Delsarte–Yudin bounds for 76 particles on the sphere S² with the long-range repulsion −r

N = 76 classical particles lie on the unit sphere in ℝ³, and r is the chord between two. The energy E sums −r over all 2850 pairs, and E₀ is its minimum.

Bounds are rounded outwards (lower ones down, upper ones up). Gaps come from the printed bounds, and shares of the gap are rounded so that they add up.

With t = x·y = 1 − r²/2, a pair has f(t) = −(2 − 2t)^(1/2). The zonal polynomials of S² are P₁ = t, P₂ = (3t² − 1)/2, P₃ = (5t³ − 3t)/2, P₄ = (35t⁴ − 30t² + 3)/8, P₅ = (63t⁵ − 70t³ + 15t)/8, P₆ = (231t⁶ − 315t⁴ + 105t² − 5)/16, P₇ = (429t⁷ − 693t⁵ + 315t³ − 35t)/16, … By the addition theorem, each structure factor S_k = 1 + (1/38) Σ_pairs P_k(t) is a sum of squares. For h = Σ c_k P_k,
E = 2888 c₀ − 38 h(1) + Σ_pairs (f − h) + 38 Σ_(k≥1) c_k S_k,
so E₀ ≥ 2888 c₀ − 38 h(1) if h ≤ f and c₁, c₂, … ≥ 0.

Where should h touch f? The uniform moments are ⟨t^j⟩ = 0, 1/3, 0, 1/5, 0, 1/7, 0, 1/9, 0, … If S₁ to S_m vanished, a particle's 75 partners would have Σ t^j = 76⟨t^j⟩ − 1 = −1, 73/3, −1, 71/5, −1, 69/7, −1, 67/9, −1, … up to j = m. Rule m, the Gauss or Radau quadrature for these sums, puts w partners at each root t of a polynomial. As f's derivatives are nonnegative, its Hermite interpolant there is an h ≤ f. Each has c_k ≥ 0, and proves E₀ ≥ 38 Σ w f. The last column is the rule's own 1 + Σ w P_(m+1)(t), which no real configuration can make negative. The table skips some m, and its entries are calculated from the unrounded t and w.
m | polynomial | t (w) | f(t) | lower bound | S_(m+1)
1 | 75t + 1 | −0.013 (75) | −1.424 | −4058 | −36
2 | (t + 1)(111t − 35) | −1 (18.74), 0.315 (56.26) | −2.000, −1.170 | −3926.0 | −40
3 | 108t² + 3t − 35 | −7/12 (37.46), 5/9 (37.54) | −1.780, −0.9428 | −3878.2 | −28
4 | (t + 1)(175t² − 64t − 35) | −1 (8.32), −0.300 (38.38), 0.666 (28.3) | −2.000, −1.613, −0.8173 | −3863.3 | −29
6 | (t + 1)(280t³ − 105t² − 120t + 21) | −1 (4.67), −0.582 (24.58), 0.162 (29.04), 0.795 (16.7) | −2.000, −1.779, −1.295, −0.6398 | −3851.77 | −23
7 | 525t⁴ + 35t³ − 435t² − 15t + 42 | −0.864 (12.98), −0.352 (24.35), 0.317 (24.38), 0.832 (13.29) | −1.931, −1.644, −1.169, −0.5801 | −3849.65 | −19
11 | 4620t⁶ + 693t⁵ − 5985t⁴ − 630t³ + 1890t² + 105t − 85 | −0.934 (6.32), −0.671 (13.32), −0.260 (17.29), 0.204 (17.33), 0.618 (13.54), 0.894 (7.21) | −1.967, −1.828, −1.588, −1.262, −0.8742, −0.4609 | −3847.360 | −12
14 | degree 8 | −1 (1.1), −0.896 (6.51), …, 0.383 (12.99), 0.691 (10.11), 0.905 (6) | −2.000, −1.947, …, −1.110, −0.7867, −0.4366 | −3847.1819 | −3.6
15 | degree 8 | −0.969 (3.03), −0.837 (6.97), …, 0.396 (12.52), 0.694 (9.9), 0.905 (5.96) | −1.984, −1.917, …, −1.099, −0.7823, −0.4359 | −3847.1784 | 6.8
At m = 16, the rule has a root outside (−1, 1). Rule 15 has S₁₇ = 15, S₁₈ = −6.5, S₁₉ = −3.7, S₂₀ = 2.0, S₂₁ = −1.5.

For an explicit h of degree 6, round the nodes to −1, −0.6, −0.6, 0.2, 0.2, 0.8, 0.8 (doubled where h is tangent). Calculated unrounded and shown to 5 decimals, f's divided differences are
order 0: −2, −1.78885, −1.78885, −1.26491, −1.26491, −0.63246, −0.63246
order 1: 0.52786, 0.55902, 0.65493, 0.79057, 1.05409, 1.58114
order 2: 0.07788, 0.11989, 0.16955, 0.43921, 0.87841
order 3: 0.03501, 0.06208, 0.19261, 0.73201
order 4: 0.02256, 0.09324, 0.38528
order 5: 0.03927, 0.2086
order 6: 0.09408
h = −2 + 0.52786(t + 1) + 0.07788(t + 1)(t + 0.6) + 0.03501(t + 1)(t + 0.6)² + 0.02256(t + 1)(t + 0.6)²(t − 0.2) + 0.03927(t + 1)(t + 0.6)²(t − 0.2)² + 0.09408(t + 1)(t + 0.6)²(t − 0.2)²(t − 0.8)
= −1.41495 + 0.71246t + 0.17882t² + 0.03765t³ + 0.02551t⁴ + 0.13334t⁵ + 0.09408t⁶
= −1.3368 + 0.7922 P₁ + 0.17858 P₂ + 0.07432 P₃ + 0.03515 P₄ + 0.01693 P₅ + 0.00652 P₆.
Here f − h = (t + 1)(t + 0.6)²(t − 0.2)²(t − 0.8)² f⁽⁷⁾(ξ)/5040 ≥ 0, h(1) = −0.2331 and E₀ ≥ −3851.9.

Rule 15 violates S₁₈ ≥ 0. Linear programs go further, with h ≤ f proved in interval arithmetic.
degree | k > 15 held at S_k ≈ 0 | nearest shells t (w) with w ≥ 0.01, uncertified | lower bound | next S_k ≤ −0.002 (k ≤ 40) | seconds
18 | 18 | 0.397 (12.44), 0.694 (9.87), 0.905 (5.96) | −3847.1781 | S₁₉ = −10 | 0.1
19 | 18, 19 | 0.402 (12.14), 0.695 (9.8), 0.905 (5.95) | −3847.1775 | S₂₀ = −9.1 | 0.09
20 | 18, 19, 20 | 0.414 (11.29), 0.697 (9.68), 0.905 (5.93) | −3847.1767 | S₂₁ = −9.0 | 0.1
21 | 18, 19, 20, 21 | 0.443 (8.52), 0.699 (9.46), 0.905 (5.92) | −3847.1757 | S₂₂ = −7.8 | 0.1
40 | 18, 19, 20, 21, 22, 23, 24, 25, 26, 27, 30, 31, 35, 36, 37, 38, 39, 40 | 0.641 (5.11), 0.724 (5.61), 0.906 (5.83) | −3847.1726 | – | 0.2

The best of 1000 numerical descents has, numerically, the point group C2, 38 kinds of site and the Delaunay coordinations 5 (×12), 6 (×64), with t from −1 to 0.922. Its verified energy gives −3847.1726 ≤ E₀ ≤ −3847.1502. Random positions average −3800.00, so the correlation energy (the amount that the upper bound saves) is 47.15. Relative to the correlation energy, the gap is 447% at degree 1, 167% at 2, 66% at 3, 34% at 4, 9.8% at 6, 5.3% at 7, 0.44% at 11, 0.067% at 14, 0.060% at 15, 0.059% at 18, 0.058% at 19, 0.056% at 20, 0.054% at 21 and 0.048% at 40.

Of the remaining gap of 0.0224, Σ (f − h) supplies 31.1% (all shares are uncertified, and from unrounded values). Here the trial's pairs are assigned to the relaxed optimum's nearest shell in t, for the first 7 of 18:
r | partners, relaxed | partners, trial | share of gap
0.434 | 5.83 | 5.89 | 28.8%
0.742 | 5.61 | 5.24 | 2.1%
0.847 | 5.11 | 5.66 | 0.1%
1.066 | 0.80 | 2.97 | under 0.1%
1.101 | 9.28 | 6.32 | under 0.1%
1.225 | 3.83 | 4.84 | under 0.1%
1.364 | 2.49 | 3.39 | under 0.1%
The S_k supply 68.9%, with 22.6% from those that the next table leaves out. Forbidding P_k at degree 40 adds the last column to the relative gap. A 0 means zero within the solvers' tolerance.
k | c_k | relaxed S_k | trial S_k | share of gap | loss
1 | 0.798 | 0 | 1.4×10⁻¹¹ | under 0.1% | 2800%
2 | 0.188 | 0 | 7.5×10⁻⁷ | under 0.1% | 363%
11 | 0.00180 | 0 | 0.023 | 7.0% | 0.66%
12 | 0.000979 | 0 | 0.038 | 6.3% | 0.33%
13 | 0.000472 | 0 | 0.031 | 2.5% | 0.14%
14 | 0.000186 | 0 | 0.16 | 5.1% | 0.031%
15 | 4.77×10⁻⁵ | 0 | 2.8 | 23.2% | 0.0016%
16 | 0 | 13 | 7.7 | 0% | 0
17 | 0 | 1.1 | 1.4 | 0% | 0
18 | 1.88×10⁻⁵ | 0 | 0.69 | 2.2% | 0.0059%

No slack term can exceed the gap, so a ground state has every r ≥ 0.18 (by interval bounds on the last f − h; the trial's least is 0.394) and S₁ ≤ 0.0224/(38c₁) ≤ 0.00074, or |Σx| ≤ 0.24.